Densest packings on the square bilayer that avoid given separations

The infinite square bilayer consists of the integer points (x, y, z) with z = 0 or 1, with metric R² = x² + y² + z². Each site has an occupation n = 0 or 1. Pairs fall into symmetry classes, and no two particles may form a pair of an excluded class.

class | R² | example | pairs per site
1 | 1 | (0,0,0) to (1,0,0), Δz = 0 | 2
1′ | 1 | (0,0,0) to (0,0,1), Δz = ±1 | 1/2
2 | 2 | (0,0,0) to (1,0,1), Δz = ±1 | 2
2′ | 2 | (0,0,0) to (1,1,0), Δz = 0 | 2
3 | 3 | (0,0,0) to (1,1,1) | 2
4 | 4 | (0,0,0) to (2,0,0) | 2
5 | 5 | (0,0,0) to (2,1,0), Δz = 0 | 4
5′ | 5 | (0,0,0) to (2,0,1), Δz = ±1 | 2

Bound the greatest density θ of this hard-core gas, over all configurations, when the excluded classes are {1, 1′, 2, 2′, 3}, {1, 1′, 2, 2′, 3, 4}, {1, 1′, 2, 2′, 3, 4, 5} or {1, 1′, 2, 2′, 3, 4, 5, 5′}.

An inequality that holds in every state of a small cluster can be averaged over all the cluster's symmetry images. That makes it a linear constraint on θ = ⟨n⟩ in any configuration, periodic or not. Below, a, b, c, … are the values on a cluster's sites, in order, and brackets give the classes of their pairs.

Excluding {1, 1′, 2, 2′, 3}.
On the pair a (0,0,0), b (1,0,0) [excluded], ⟨(1−a)(1−b)⟩ = 1 − 2θ ≥ 0. Hence θ ≤ 1/2.
On the right triangle a (0,0,0), b (1,0,0), c (0,0,1) [all pairs excluded], only one particle fits, so 1 − 3θ ≥ 0. Hence θ ≤ 1/3.
On the cube a (0,0,0), b (1,0,0), c (0,1,0), d (1,1,0), e (0,0,1), f (1,0,1), g (0,1,1), k (1,1,1) [all pairs excluded], only one particle fits, so 1 − 8θ ≥ 0. Hence θ ≤ 1/8.
With particles only at (0,0,1), with periods (2,0,0), (0,2,0) (8-site cell), θ = 1/8 is attained.

Excluding {1, 1′, 2, 2′, 3, 4}. The bound θ ≤ 1/8 still holds.
With particles only at (0,0,0), (0,2,1), with periods (2,2,0), (2,−2,0) (16-site cell), θ = 1/8 is attained.

Excluding {1, 1′, 2, 2′, 3, 4, 5}. The bound θ ≤ 1/8 still holds.
With the same packing, θ = 1/8 is attained.

Excluding {1, 1′, 2, 2′, 3, 4, 5, 5′}.
On a (0,−1,0), b (−1,0,0), c (0,0,0), d (1,0,0), e (0,1,0), f (0,−1,1), g (−1,0,1), k (0,0,1), l (1,0,1), m (0,1,1) [all pairs excluded], only one particle fits, so 1 − 10θ ≥ 0. Hence θ ≤ 1/10.
With particles only where 3x − y + 5z ≡ 0 mod 10 (20-site cell), θ = 1/10 is attained.

excluded classes | sites in the largest cluster that the bound uses | upper bound | packing's density | gap relative to that density
{1, 1′, 2, 2′, 3} | 8 | 1/8 | 1/8 | 0
{1, 1′, 2, 2′, 3, 4} | 8 | 1/8 | 1/8 | 0
{1, 1′, 2, 2′, 3, 4, 5} | 8 | 1/8 | 1/8 | 0
{1, 1′, 2, 2′, 3, 4, 5, 5′} | 10 | 1/10 | 1/10 | 0